Cluster expansion of a lattice gas on the layered tetragonal lattice: how to share the energy among clusters

The infinite layered tetragonal lattice consists of the integer points (x, y, z), with metric R² = 2x² + 2y² + 3z². Each site has an occupation n = 0 or 1, and H = Σ V nᵢnⱼ + Σ W nᵢnⱼnₖ − Σ μ nᵢ, counting each pair once, with couplings labelled by symmetry class. W acts on every image of the right triangle (0,0,0), (1,0,0), (0,1,0) (4 per site).

class | R² | example | pairs per site
1 | 2 | (0,0,0) to (1,0,0) | 2
2 | 3 | (0,0,0) to (0,0,1) | 1
3 | 4 | (0,0,0) to (1,1,0) | 2

Bound the ground-state energy per site, E₀, for (V₁, V₂, V₃, W, μ) = (3, 1, 1, 1, 3), (3, 2, 2, 1, 28) and (8, −4, 1, 2, 36).

With spatial averages θ = ⟨n⟩, P = ⟨nᵢnⱼ⟩ and T = ⟨nᵢnⱼnₖ⟩, the energy per site is E = 2V₁P₁ + V₂P₂ + 2V₃P₃ + 4WT − μθ. If a cluster's energy ε averages to E over its symmetry images, then E₀ ≥ min ε. Equal shares divide each coefficient by the number of such terms in the cluster. Optimized shares, from a linear program, move weight between terms that are congruent under the lattice's symmetries. Consistent marginals also allow differences of congruent products that are not in H, which average to zero too. Every bound is checked exactly on all states. The clusters need not be nested, and a site's letter also stands for its value.

sites | cluster | terms in θ, P₁, P₂, P₃, T | states up to symmetry
5 | a (0,0,−1), b (0,0,0), c (1,0,0), d (0,1,0), e (0,0,1) | 5, 2, 2, 1, 1 | 18
8 | a (0,0,0), b (1,0,0), c (0,1,0), d (1,1,0), e (0,0,1), f (1,0,1), g (0,1,1), k (1,1,1) | 8, 8, 4, 4, 8 | 34
10 | a (0,−1,0), b (−1,0,0), c (0,0,0), d (1,0,0), e (0,1,0), f (0,−1,1), g (−1,0,1), k (0,0,1), l (1,0,1), m (0,1,1) | 10, 8, 5, 8, 8 | 123
11 | a (0,−1,0), b (−1,0,0), c (0,0,0), d (1,0,0), e (0,1,0), f (0,0,1), g (0,−1,2), k (−1,0,2), l (0,0,2), m (1,0,2), o (0,1,2) | 11, 8, 2, 8, 8 | 246
12 | a (0,0,0), b (1,0,0), c (2,0,0), d (0,1,0), e (1,1,0), f (2,1,0), g (0,0,1), k (1,0,1), l (2,0,1), m (0,1,1), o (1,1,1), p (2,1,1) | 12, 14, 6, 8, 16 | 592

The 8-site cluster can be checked by hand. The table below lists its states up to symmetry, with their sums of the terms in θ, P₁, P₂, P₃, T, and their energies.
For (3, 1, 1, 1, 3), equal shares for (θ, P₁, P₂, P₃, T) are (−3/8, 3/4, 1/4, 1/2, 1/2), which gives ε₁ ≥ −3/4.
For (3, 2, 2, 1, 28), equal shares are (−7/2, 3/4, 1/2, 1, 1/2), which gives ε₂ ≥ −14.
For (8, −4, 1, 2, 36), equal shares are (−9/2, 2, −1, 1/2, 1), which gives ε₃ ≥ −19.

abcdefgk | sums of its terms | 8ε₁ | 4ε₂ | 2ε₃
00000000 | 0, 0, 0, 0, 0 | 0 | 0 | 0
00000001 | 1, 0, 0, 0, 0 | −3 | −14 | −9
00000011 | 2, 1, 0, 0, 0 | 0 | −25 | −14
00000110 | 2, 0, 0, 1, 0 | −2 | −24 | −17
00000111 | 3, 2, 0, 1, 1 | 11 | −30 | −16
00001111 | 4, 4, 0, 2, 4 | 36 | −28 | −10
00010001 | 2, 0, 1, 0, 0 | −4 | −26 | −20
00010010 | 2, 0, 0, 0, 0 | −6 | −28 | −18
00010011 | 3, 1, 1, 0, 0 | −1 | −37 | −25
00010110 | 3, 0, 0, 1, 0 | −5 | −38 | −26
00010111 | 4, 2, 1, 1, 1 | 10 | −42 | −27
00011000 | 2, 0, 0, 0, 0 | −6 | −28 | −18
00011001 | 3, 0, 1, 1, 0 | −3 | −36 | −28
00011010 | 3, 1, 0, 0, 0 | −3 | −39 | −23
00011011 | 4, 2, 1, 1, 1 | 10 | −42 | −27
00011110 | 4, 2, 0, 1, 1 | 8 | −44 | −25
00011111 | 5, 4, 1, 2, 4 | 35 | −40 | −21
00110011 | 4, 2, 2, 0, 0 | 4 | −46 | −32
00110101 | 4, 2, 1, 0, 0 | 2 | −48 | −30
00110110 | 4, 1, 1, 1, 0 | 0 | −47 | −33
00110111 | 5, 3, 2, 1, 1 | 15 | −51 | −34
00111100 | 4, 2, 0, 0, 0 | 0 | −50 | −28
00111101 | 5, 3, 1, 1, 1 | 13 | −53 | −32
00111111 | 6, 5, 2, 2, 4 | 40 | −49 | −28
01100110 | 4, 0, 2, 2, 0 | 0 | −44 | −38
01100111 | 5, 2, 2, 2, 1 | 13 | −50 | −37
01101001 | 4, 0, 0, 2, 0 | −4 | −48 | −34
01101011 | 5, 2, 1, 2, 1 | 11 | −52 | −35
01101111 | 6, 4, 2, 3, 4 | 38 | −48 | −31
01110111 | 6, 4, 3, 2, 2 | 28 | −54 | −38
01111011 | 6, 4, 2, 2, 2 | 26 | −56 | −36
01111110 | 6, 4, 2, 2, 2 | 26 | −56 | −36
01111111 | 7, 6, 3, 3, 5 | 53 | −52 | −32
11111111 | 8, 8, 4, 4, 8 | 80 | −48 | −28

For (3, 1, 1, 1, 3), take particles only at (0,0,0), with periods (1,1,1), (1,−1,1), (−1,1,1) (4-site cell, space group I4/mmm). Its moments (θ, P₁, P₂, P₃, T) are (1/4, 0, 0, 0, 0), so E₀ ≤ −3/4. The table gives a lowest state of each cluster under equal shares, and its lower bounds. Gaps, in brackets, are relative to the ordering energy (a uniformly random configuration’s energy minus this one’s), 5/4 + 3/4 = 2. Consistent marginals gain nothing over optimized shares on these clusters. An entry “same” repeats the bound to its left.

sites | lowest state | equal | optimized
5 | 10011 | −9/5 (53%) | −1 (13%)
8 | 00010010 | −3/4 | same
10 | 0101010001 | −6/5 (23%) | −1 (13%)
11 | 01010101010 | −15/11 (31%) | −1 (13%)
12 | 000101101000 | −1 (13%) | −3/4

So E₀ = −3/4. On 5 sites equal shares pick 10011, which, averaged over the cluster's symmetries, gives ⟨b⟩ = 0 but ⟨a⟩ = 1, although these are congruent.

For (3, 2, 2, 1, 28), take vacancies only at (0,0,0), with periods (1,1,1), (1,−1,1), (−1,1,1) (4-site cell, space group I4/mmm). Its moments are (3/4, 1/2, 1/2, 1/2, 1/4), so E₀ ≤ −14. Gaps, in brackets, are relative to the ordering energy, −21/2 + 14 = 7/2. Consistent marginals gain nothing over optimized shares on these clusters.

sites | lowest state | equal | optimized
5 | 10111 | −92/5 (126%) | −44/3 (19%)
8 | 01111011 | −14 | same
10 | 1101111011 | −84/5 (80%) | −44/3 (19%)
11 | 11011111011 | −208/11 (140%) | −44/3 (19%)
12 | 101101101101 | −328/21 (46%) | −14

So E₀ = −14.

For (8, −4, 1, 2, 36), take particles only where x + y ≡ 0 mod 2 (2-site cell, space group P4/mmm). Its moments are (1/2, 0, 1/2, 1/2, 0), so E₀ ≤ −19. Gaps, in brackets, are relative to the ordering energy, −27/2 + 19 = 11/2. Consistent marginals gain nothing over optimized shares on these clusters.

sites | lowest state | equal | optimized
5 | 10111 | −134/5 (142%) | −62/3 (30%)
8 | 01100110 | −19 | same
10 | 1101111011 | −30 (200%) | −62/3 (30%)
11 | 11011111011 | −302/11 (154%) | −62/3 (30%)
12 | 101101101101 | −464/21 (56%) | −19

So E₀ = −19.

The linear programs for the two largest clusters took 0.09 s on 11 sites and 0.2 s on 12 sites.